Blume–Capel model on the ABC-stacked triangular lattice, with J₁, J₂, J₃ and D

The infinite ABC-stacked triangular lattice consists of the integer points (x, y, z) with x − y ≡ z mod 3, with metric R² = x² + xy + y² + 4z². Each site has a spin S = 0 or ±1, and H = Σ J SᵢSⱼ + Σ D Sᵢ², counting each pair once, with couplings labelled by symmetry class.

class | R² | example | pairs per site
1 | 3 | (0,0,0) to (1,1,0) | 3
2 | 5 | (0,0,0) to (1,0,1) | 3
3 | 8 | (0,0,0) to (0,2,1) | 3

Bound the ground-state energy per site, E₀, for (J₁, J₂, J₃, D) = (3, −1, −1, 1), (5, 4, 1, −3), (8, −6, −1, 9) and (3, 1, 1, −1).

With spatial averages Q = ⟨S²⟩ and C = ⟨SᵢSⱼ⟩, the energy per site is E = 3J₁C₁ + 3J₂C₂ + 3J₃C₃ + DQ. An inequality that holds in every state of a small cluster can be averaged over all the cluster's symmetry images. That makes it a linear constraint on these moments in any configuration, periodic or not. Below, a, b, c, … are the values on a cluster's sites, in order, and brackets give the classes of their pairs. Each step adds a constraint that the last optimum violates, and minimizes E again. The steps were picked from a wider search, with the final certificate known.

For (3, −1, −1, 1), E = Q + 9C₁ − 3C₂ − 3C₃. Term by term, E ≥ −15 at the moments (Q, C₁, C₂, C₃) = (0, −1, 1, 1).
On the pair a (0,0,0), b (0,2,1) [in class 3], the integer N = a−b has ⟨N⟩ = 0 and ⟨N²⟩ = 2Q − 2C₃, so N(N−1) ≥ 0 gives L₁ = Q − C₃ ≥ 0. It was −1 at the last optimum; now linear programming gives E ≥ −14 at (1, −1, 1, 1).
On the right triangle a (0,0,0), b (1,1,0), c (0,2,1) [ab in class 1; bc in 2; ac in 3], (a+b−2c)(a+b−2c−1) ≥ 0 gives L₂ = 3Q + C₁ − 2C₂ − 2C₃ ≥ 0. It was −2; now E ≥ −11 at (1, −1, 1, 0).
On (2,−1,0), (0,0,0), (1,1,0) [all pairs in class 1], ab + ac + bc ≥ −1 in all 3³ states, so L₃ = 1 + 3C₁ ≥ 0. It was −2; now E ≥ −6 at (1, −1/3, 1, 1/3).
On the sites of L₂, ab − ac − bc ≥ −1 in all 3³ states, so L₄ = 1 + C₁ − C₂ − C₃ ≥ 0. It was −2/3; now E ≥ −40/9 at (5/9, −1/3, 1, −1/3).
On (0,0,0), (1,1,0), (1,0,1) [ab in 1; ac, bc in 2], ab − ac − bc ≥ −1 in all 3³ states, so L₅ = 1 + C₁ − 2C₂ ≥ 0. It was −4/3, but (5/9, −1/3, 1/3, 1/3) still reaches −40/9.
On the sites of L₂, a² + c² + ab − 2ac − bc ≥ 0 in all 3³ states, so L₆ = 2Q + C₁ − C₂ − 2C₃ ≥ 0. It was −2/9; now E ≥ −13/3 at (2/3, −1/3, 1/3, 1/3).
On the rectangle a (0,0,0), b (1,1,0), c (−1,1,1), d (0,2,1) [ab, cd in 1; ac, bd in 2; ad, bc in 3], N = a+b−c−d has ⟨N⟩ = 0 and ⟨N²⟩ = 4Q + 4C₁ − 4C₂ − 4C₃, so N(N−1) ≥ 0 gives L₇ = Q + C₁ − C₂ − C₃ ≥ 0. It was −1/3; now E ≥ −4 at (1, −1/3, 1/3, 1/3).
The certificate is E + 4 = 2L₃ + 3L₇ + 2(1 − Q), in which no term is negative. From above, a search of periodic cells suggests S = −1 where y ≡ 0 mod 2; otherwise S = +1 (2-site cell). Per cell SᵢSⱼ sums to −2 over 6, −2 over 6 and 6 over 6 pairs, and the moments are (1, −1/3, −1/3, 1), so E₀ = −4.
Relative to the ordering energy (a uniformly random configuration’s energy minus this one’s), 2/3 + 4 = 14/3, the gap went 236%, 214%, 150%, 43%, 9.5%, 9.5%, 7.1%, 0, and dropping one constraint reopens it to 86% (L₃) or 7.1% (L₇). The simpler choice of S = 0 everywhere has moments (0, 0, 0, 0), so the certificate's nonzero terms are L₃ = 1 and 1 − Q = 1, and it lies 2·1 + 2·1 = 4 above the lower bound.

For (5, 4, 1, −3), E = −3Q + 15C₁ + 12C₂ + 3C₃. With L₁ to L₇, E ≥ −23 at (1, −1/3, −1, −1).
On the sites of L₅, ab + ac + bc ≥ −1 in all 3³ states, so L₈ = 1 + C₁ + 2C₂ ≥ 0. It was −4/3; now E ≥ −15 at (1, −1/3, −1/3, −1).
On the sites of L₂, ab + ac + bc ≥ −1 in all 3³ states, so L₉ = 1 + C₁ + C₂ + C₃ ≥ 0. It was −2/3; now E ≥ −13 at (1, −1/3, −1/3, −1/3).
On a (0,0,0), b (1,1,0), c (−1,2,0), d (1,0,1), e (0,2,1), add these lines, whose means follow the arrows:
  ab + ac + bc + de → 4C₁
  ad + bd + be + ce → 4C₂
  ae + cd → 2C₃
Over 3⁵ states the least sum is −2, so L₁₀ = 1 + 2C₁ + 2C₂ + C₃ ≥ 0. It was −2/3; now E ≥ −11 at (1, −1/3, −1/3, 1/3).
The certificate is E + 11 = 2L₃ + 3L₈ + 3L₁₀ + 3(1 − Q). Take S = −1 where y + 2z ≡ 0, 1 mod 4; otherwise S = +1 (4-site cell). Per cell SᵢSⱼ sums to −4 over 12, −4 over 12 and 4 over 12 pairs, which matches the optimum, so E₀ = −11.
Relative to the ordering energy, −2 + 11 = 9, the gap went 133%, 44%, 22%, 0, and dropping one constraint reopens it to 18% (L₃), 22% (L₈) or 22% (L₁₀). For general couplings the multipliers are (2J₁ − J₂ − 2J₃)/2 on L₃, (3J₂ − 6J₃)/2 on L₈, 3J₃ on L₁₀ and −D on (1 − Q). Varying D alone, the proof holds for D ≤ 0.

For (8, −6, −1, 9), E = 9Q + 24C₁ − 18C₂ − 3C₃. With L₁ to L₁₀, E ≥ −12 at (0, −1/3, 1/3, −2/3).
On (0,0,0), (1,0,1) [in class 2], (a−b)(a−b−1) ≥ 0 gives L₁₁ = Q − C₂ ≥ 0. It was −1/3; now E ≥ −10 at (1/3, −1/3, 1/3, −1/3).
On the sites of L₅, (a+b−2c)(a+b−2c−1) ≥ 0 gives L₁₂ = 3Q + C₁ − 4C₂ ≥ 0. It was −2/3; now E ≥ −26/3 at (5/9, −1/3, 1/3, −1/9).
On the tetrahedron a (2,−1,0), b (0,0,0), c (1,1,0), d (1,0,1) [ab, ac, bc in 1; ad, bd, cd in 2], a² + b² + c² + 2ab + 2ac − ad + 2bc − bd − cd ≥ 0 in all 3⁴ states, so L₁₃ = Q + 2C₁ − C₂ ≥ 0. It was −4/9; now E ≥ −6 at (1, −1/3, 1/3, 1/3).
On the octahedron a (0,0,0), b (1,1,0), c (−1,2,0), d (1,0,1), e (−1,1,1), f (0,2,1) [ab, ac, bc, de, df, ef in 1; ad, ae, bd, bf, ce, cf in 2; af, be, cd in 3], N = d+e+f−a−b−c has ⟨N⟩ = 0 and ⟨N²⟩ = 6Q + 12C₁ − 12C₂ − 6C₃, so N(N−1) ≥ 0 gives L₁₄ = Q + 2C₁ − 2C₂ − C₃ ≥ 0. It was −2/3; now E ≥ −4 at (1, −1/3, 1/3, −1/3).
The certificate is E + 4 = 2L₅ + 8L₁₃ + 3L₁₄ + 2(1 − Q). Take S = −1 where y ≡ 0, 1 mod 4; otherwise S = +1 (4-site cell). Per cell SᵢSⱼ sums to −4 over 12, 4 over 12 and −4 over 12 pairs, which matches the optimum, so E₀ = −4.
Relative to the ordering energy, 6 + 4 = 10, the gap went 80%, 60%, 47%, 20%, 0, and dropping one constraint reopens it to 11% (L₅), 27% (L₁₃) or 20% (L₁₄). As C₂ = 1/3 − (2/3)L₅ + (1/3)L₁₃ + (1/3)(1 − Q), any configuration within ε of E₀ has 1/3 − (1/3)ε ≤ C₂ ≤ 1/3 + (1/6)ε.

For (3, 1, 1, −1), E = −Q + 9C₁ + 3C₂ + 3C₃. With L₁ to L₁₄, E ≥ −6 at (1, −1/3, 1/3, −1).
The certificate is E + 6 = 2L₃ + (3/2)L₁₀ + (1 − Q) + (3/2)(1 + C₃). Take S = −1 where x + z ≡ 0 mod 2; otherwise S = +1 (2-site cell). Per cell SᵢSⱼ sums to −2 over 6, 2 over 6 and −6 over 6 pairs, which matches the optimum, so E₀ = −6.
For general couplings the multipliers are J₁ − J₂ on L₃, 3J₂/2 on L₁₀, −D on (1 − Q) and (6J₃ − 3J₂)/2 on (1 + C₃). Varying J₂ alone, the proof holds for 0 ≤ J₂ ≤ 2. Above 2 the structure is beaten by S = −1 where y + 2z ≡ 0, 1 mod 4; otherwise S = +1 (4-site cell), with moments (1, −1/3, −1/3, 1/3).

The searches whose results were kept took 0.5 s.